Seven quantum particles joined as a network of 9 bonds: bounds from springs

Seven distinguishable particles of mass 1 move in the two-dimensional continuum at zero total momentum. They are bonded along 14, 15, 24, 25, 34, 35, 36, 37, 67, and H = Σpᵢ²/2mᵢ + Σ_bonds v(r), with ħ = 1. Bound the ground-state energy E for v = −1/√r and v = r⁴.

Bounds are rounded outwards (lower ones down, upper ones up), and the constants in their formulas in the safe direction. Percentages come from the printed numbers.

If the kinetic energy is at least Σap², with each p conjugate to its bond, then E is at least the sum of the lowest levels e(a) of ap² + v. The naive split divides each particle's 1/2m equally among its bonds. Any springs kr²/2 on the bonds give a split that wastes nothing: if their ground state has ⟨r²⟩ = D on a bond, then a = kD²/2 and p = Σₗ⟨rₗ·r⟩pₗ/⟨r²⟩ (optimized Hall–Post). In the tables D, a and e are rounded down in turn, and sums count each bond of a row. For k = 1 the normal modes' z = ω² solve (z − 2)(z − 3)²(z³ − 10z² + 27z − 14) = 0, and are 0.677, 2, 3, 3, 3.64, 5.68, so Σω = ΣD ≈ 9.99.
bonds | naive a | D | a
14, 15, 24, 25 | 1/4 + 1/6 = 5/12 | 1.13088 | 0.63944
34, 35 | 1/8 + 1/6 = 7/24 | 1.06535 | 0.56748
36, 37 | 1/8 + 1/4 = 3/8 | 1.09196 | 0.59618
67 | 1/4 + 1/4 = 1/2 | 1.15470 | 0.66666

For v = −1/√r, scaling gives e(a) ≥ −0.645655/a^(1/3). The best springs obey k ∝ 1/D^(5/4), solved by iteration (0.05 s) and rounded.
bond | naive e | e at k = 1 | tuned k | D | a | e
14 (×4) | −0.8645 | −0.74944 | 0.88 | 1.19782 | 0.63130 | −0.75265
34 (×2) | −0.9736 | −0.77987 | 1 | 1.08129 | 0.58459 | −0.77218
36 (×2) | −0.8954 | −0.76715 | 0.94 | 1.13420 | 0.60461 | −0.76356
67 | −0.8135 | −0.73910 | 0.85 | 1.23091 | 0.64393 | −0.74769
Summing over bonds gives E ≥ −8.0095 (naive), −6.83090 (k = 1) and −6.82977 (tuned k). Parabolas α + 0.122 kr²/2 that touch v lie above it, so envelope theory gives Σα + Σω ≤ −8.3360 + 9.5576 × √0.122, and E ≤ −4.9976. A Gaussian with variances sD has ⟨H⟩ ≤ 2.3894/s − 8.9362/s^(1/4), so E ≤ −6.5536 at s = 1.09. Write it as exp(−ρ²/4s). Any function of this hyperradius ρ sees at most −0.79647∇² − 16.186/√ρ in 12 dimensions, the operator that reproduces those terms, so E ≤ −6.6068.
Thus −6.82977 ≤ E ≤ −6.6068. Relative to the best upper bound, the three splits fall short by 21%, 3.4% and 3.4%, and the envelope misses by 24%. Tuning the springs closes under 1% of the gap left at k = 1.

For v = r⁴, scaling gives e(a) ≥ 2.34482 a^(2/3). The best springs obey k ∝ D, solved by iteration (0.06 s) and rounded.
bond | naive e | e at k = 1 | tuned k | D | a | e
14 (×4) | 1.308 | 1.74037 | 0.98 | 1.14464 | 0.64199 | 1.74499
34 (×2) | 1.031 | 1.60722 | 0.94 | 1.09341 | 0.56190 | 1.59667
36 (×2) | 1.219 | 1.66096 | 0.96 | 1.11115 | 0.59263 | 1.65436
67 | 1.477 | 1.78942 | 1 | 1.16247 | 0.67566 | 1.80548
Summing over bonds gives E ≥ 11.209 (naive), 15.28726 (k = 1) and 15.28750 (tuned k). Parabolas α + 2.79 kr²/2 that touch v lie below it, so envelope theory gives Σα + Σω ≥ −4.112 + 9.838 × √2.79, and E ≥ 12.320. A Gaussian with variances sD has ⟨H⟩ ≤ 2.4597/s + 91.622 s², so E ≤ 15.525 at s = 0.238. Functions of its hyperradius see at most −0.81990∇² + 0.54537 ρ⁴ in 12 dimensions, so E ≤ 15.453.
Thus 15.28750 ≤ E ≤ 15.453. Relative to the best upper bound, the three splits fall short by 27%, 1.1% and 1.1%, and the envelope misses by 20%. Tuning the springs closes under 1% of the gap left at k = 1.